A stack of three layers of electrons

Fermions with the Coulomb interaction fill parallel planes, each with density 1/(πr_s²) and a neutralizing background in that plane, with no tunnelling. In Hartree units, we bound the ground-state energy per particle, ε, for d = 1, 2 and 4.

Layer | Height z | Charge | r_s | Flavours | Mass
1 | 0 | −1 | 2 | 2 | 0.5
2 | d | −1 | 2 | 2 | 5
3 | 2d | −1 | 3 | 4 | 0.5

Bounds on ε are rounded outwards (lower ones down, upper ones up). Gaps and the trial's gain come from the printed numbers.

A layer with ν flavours has kinetic energy at least t = 1/(ν m r_s²), and its Fermi sea has the exchange energy −8/(3π√ν r_s). From above, each layer is independently a sea, a polarized sea or a crystal (a polarized determinant of Gaussians on a triangular lattice). Let x be its share of the particles.

Layer | Share x | t | Exchange | Best state | Kinetic | Potential
1 | 9/22 | 0.2500 | −0.300 | sea | 0.2500 | −0.3001
2 | 9/22 | 0.0250 | −0.300 | crystal | 0.0866 | −0.4871
3 | 4/22 | 0.0556 | −0.141 | sea | 0.0556 | −0.1415
So Σxt = 0.1226 and ε ≤ −0.199.

From below (Onsager, Lieb–Narnhofer), smear each charge of layer i, and its background, over a ball of radius Rᵢ, and let zᵢⱼ be the layers' distances. By Newton's theorem that can only lower repulsion. The smeared energy is positive, once the self-energies 3x/(5R) are added. A sheet's potential is −2πn|z|, so unsmearing the backgrounds costs xᵢ⟨|zᵢⱼ + h − h′| − zᵢⱼ⟩/r_s,j² for each ordered pair of layers, h and h′ being heights in their balls. Within a layer that's 18xR/(35r_s²). For hollow shells 3/5 and 18/35 become 1/2 and 2/3.

d = 1 | 1 | 2 | 3
R | 1.65 | 1.57 | 1.86
R/r_s | 0.83 | 0.79 | 0.62
self-energy | 0.1488 | 0.1563 | 0.0587
own background | 0.0868 | 0.0826 | 0.0193
The overlap 1–2 (1.65 + 1.57 > 1) costs 0.0361, 2–3 (1.57 + 1.86 > 1) costs 0.0194 and 1–3 (1.65 + 1.86 > 2) costs 0.0021. So ε ≥ 0.1226 − 0.3638 − 0.1887 − 0.0576, which certifies −0.488.

d = 2 | 1 | 2 | 3
R | 1.94 | 1.84 | 2.41
R/r_s | 0.97 | 0.92 | 0.80
self-energy | 0.1265 | 0.1334 | 0.0453
own background | 0.1020 | 0.0968 | 0.0250
The overlap 1–2 (1.94 + 1.84 > 2) costs 0.0076 and 2–3 (1.84 + 2.41 > 2) costs 0.0067. The remaining overlap 1–3 costs less than 0.0001. So ε ≥ 0.1226 − 0.3052 − 0.2238 − 0.0144, which certifies −0.421.

d = 4 | 1 | 2 | 3
R | 2.2 | 2.1 | 3.1
R/r_s | 1.1 | 1.1 | 1.0
self-energy | 0.1116 | 0.1169 | 0.0352
own background | 0.1157 | 0.1105 | 0.0322
The overlap 2–3 (2.1 + 3.1 > 4) costs 0.0002. The remaining overlap 1–2 costs less than 0.0001. So ε ≥ 0.1226 − 0.2637 − 0.2584 − 0.0003, which certifies −0.400.

ε ≥ | d = 1 | d = 2 | d = 4
equal shells | −0.518 (R = 1.31) | −0.446 (R = 1.55) | −0.425 (R = 1.83)
unequal shells | −0.516 | −0.443 | −0.420
unequal balls | −0.488 | −0.421 | −0.400
best gap/0.322, the trial's gain over Σxt | 90% | 69% | 62%